Traces of powers of H for six Pauli strings on two qubits

Each site has a spin ½ with Pauli matrices X, Y, Z, and a string is a product of these. From symmetries and four moments of the spectrum, bound the lowest eigenvalue E₀ of
  (a) H = −3X₂ + Y₂ + 3X₁X₂ + 3Z₁Z₂ + Y₁Z₂ + X₁Y₂
  (b) H = −2X₂ − 2Y₂ − X₁X₂ − 2Z₁Z₂ − 2Y₁Z₂ − 2X₁Y₂
  (c) H = 2X₂ − 4Y₂ − 2X₁X₂ − 4Z₁Z₂ − Y₁Z₂ + 4X₁Y₂

Bounds are rounded outwards (lower ones down, upper ones up). Percentages come from the rounded numbers as printed.

(a) Let τ be the trace divided by 4, which picks out the constant term. Then τ(H) = 0 and τ(H²) = 9 + 1 + 9 + 9 + 1 + 1 = 30. The commuting pairs give
  2(−3X₂)(3X₁X₂) = −18X₁
  2(Y₂)(X₁Y₂) = 2X₁
  2(3X₁X₂)(3Z₁Z₂) = −18Y₁Y₂
  2(3X₁X₂)(Y₁Z₂) = 6Z₁Y₂
  2(3Z₁Z₂)(X₁Y₂) = 6Y₁X₂
  2(Y₁Z₂)(X₁Y₂) = −2Z₁X₂
so H² = 30 − 16X₁ + 6Z₁Y₂ − 18Y₁Y₂ − 2Z₁X₂ + 6Y₁X₂. Pairing equal strings, τ(H³) = 0 and τ(H⁴) = 30² + 16² + 6² + 18² + 2² + 6² = 1556.

By Samuelson's inequality, a value taken by a fraction w of a list is within √(variance·(1/w − 1)) of its mean. With w = 1/4, E₀ ≥ −√(30·3) = −3√10 ≥ −9.4869.

The string X₁Z₂ anticommutes with every term, so −E₀ is a level of equal multiplicity, and E₀² fills at least 1/2 of the spectrum of H². For H², the variance is τ(H⁴) − τ(H²)². Here the mean is 30 and the variance is 1556 − 900 = 656. So E₀² ≤ 30 + √(656·1) = 30 + 4√41, and E₀ ≥ −7.4574.

The best mixed state proportional to (H − b)² has as its energy the lower root of τ(H²)x² − τ(H³)x − τ(H²)². From 30x² − 900 = 0, E₀ ≤ −√30 ≤ −5.4772. To do better, take the state (unnormalized, with Z = 1 on ↑):
  2|↑↑⟩ + (5 + i)|↑↓⟩ − 5|↓↑⟩ + (−2 + i)|↓↓⟩ on sites 1 and 2, with ⟨X₂⟩ = 2/3, ⟨Y₂⟩ = ⟨X₁Y₂⟩ = −1/10, ⟨X₁X₂⟩ = −29/30, ⟨Y₁Z₂⟩ = −7/30, ⟨Z₁Z₂⟩ = −7/10
This gives ⟨H⟩ = −3·(2/3) − 1/10 + 3·(−29/30) + 3·(−7/10) − 7/30 − 1/10 = −223/30 ≤ −7.4333.

Hence −7.4574 ≤ E₀ ≤ −7.4333, a gap of 0.32% of the trial energy's depth below the spectrum's mean (at 0). Numerically (uncertified) E₀ ≈ −7.45738, so the upper bound has over 99% of the slack.

(b) Here τ(H²) = 4 + 4 + 1 + 4 + 4 + 4 = 21. The commuting pairs give
  2(−2X₂)(−X₁X₂) = 4X₁
  2(−2Y₂)(−2X₁Y₂) = 8X₁
  2(−X₁X₂)(−2Z₁Z₂) = −4Y₁Y₂
  2(−X₁X₂)(−2Y₁Z₂) = 4Z₁Y₂
  2(−2Z₁Z₂)(−2X₁Y₂) = 8Y₁X₂
  2(−2Y₁Z₂)(−2X₁Y₂) = −8Z₁X₂
so H² = 21 + 12X₁ + 4Z₁Y₂ − 4Y₁Y₂ − 8Z₁X₂ + 8Y₁X₂. Pairing equal strings, τ(H³) = 0 and τ(H⁴) = 21² + 12² + 4² + 4² + 8² + 8² = 745.

With w = 1/4, E₀ ≥ −√(21·3) = −3√7 ≥ −7.9373.

The string X₁Z₂ anticommutes with every term, so E₀² fills at least 1/2 of the spectrum of H². Here the mean is 21 and the variance is 745 − 441 = 304. So E₀² ≤ 21 + √(304·1) = 21 + 4√19, and E₀ ≥ −6.1997.

From 21x² − 441 = 0, E₀ ≤ −√21 ≤ −4.5825. To do better, take the state:
  (3 − 6i)|↑↑⟩ + (3 + 2i)|↑↓⟩ + (4 − i)|↓↑⟩ + 7|↓↓⟩ on sites 1 and 2, with ⟨X₂⟩ = 25/62, ⟨Y₂⟩ = ⟨X₁X₂⟩ = 1/2, ⟨X₁Y₂⟩ = 53/62, ⟨Y₁Z₂⟩ = 35/62, ⟨Z₁Z₂⟩ = 16/31
This gives ⟨H⟩ = −2·(25/62) − 2·(1/2) − 1/2 − 2·(16/31) − 2·(35/62) − 2·(53/62) = −383/62 ≤ −6.1774.

Hence −6.1997 ≤ E₀ ≤ −6.1774, a gap of 0.36% of the trial energy's depth below the spectrum's mean (at 0). Numerically E₀ ≈ −6.1996, so the upper bound has over 99% of the slack.

(c) Here τ(H²) = 4 + 16 + 4 + 16 + 1 + 16 = 57. The commuting pairs give
  2(2X₂)(−2X₁X₂) = −8X₁
  2(−4Y₂)(4X₁Y₂) = −32X₁
  2(−2X₁X₂)(−4Z₁Z₂) = −16Y₁Y₂
  2(−2X₁X₂)(−Y₁Z₂) = 4Z₁Y₂
  2(−4Z₁Z₂)(4X₁Y₂) = −32Y₁X₂
  2(−Y₁Z₂)(4X₁Y₂) = 8Z₁X₂
so H² = 57 − 40X₁ + 4Z₁Y₂ − 16Y₁Y₂ + 8Z₁X₂ − 32Y₁X₂. Pairing equal strings, τ(H³) = 0 and τ(H⁴) = 57² + 40² + 4² + 16² + 8² + 32² = 6209.

With w = 1/4, E₀ ≥ −√(57·3) = −3√19 ≥ −13.0767.

The string X₁Z₂ anticommutes with every term, so E₀² fills at least 1/2 of the spectrum of H². Here the mean is 57 and the variance is 6209 − 3249 = 2960. So E₀² ≤ 57 + √(2960·1) = 57 + 4√185, and E₀ ≥ −10.5549.

From 57x² − 3249 = 0, E₀ ≤ −√57 ≤ −7.5498. To do better, take the state:
  7|↑↑⟩ + (−1 + 3i)|↑↓⟩ + (−3 + i)|↓↑⟩ + (3 − 6i)|↓↓⟩ on sites 1 and 2, with ⟨X₂⟩ = −22/57, ⟨Y₂⟩ = 12/19, ⟨X₁X₂⟩ = 9/19, ⟨X₁Y₂⟩ = −50/57, ⟨Y₁Z₂⟩ = 10/57, ⟨Z₁Z₂⟩ = 37/57
This gives ⟨H⟩ = 2·(−22/57) − 4·(12/19) − 2·(9/19) − 4·(37/57) − 10/57 + 4·(−50/57) = −200/19 ≤ −10.5263.

Hence −10.5549 ≤ E₀ ≤ −10.5263, a gap of 0.27% of the trial energy's depth below the spectrum's mean (at 0). Numerically E₀ ≈ −10.554898, so the upper bound has over 99% of the slack.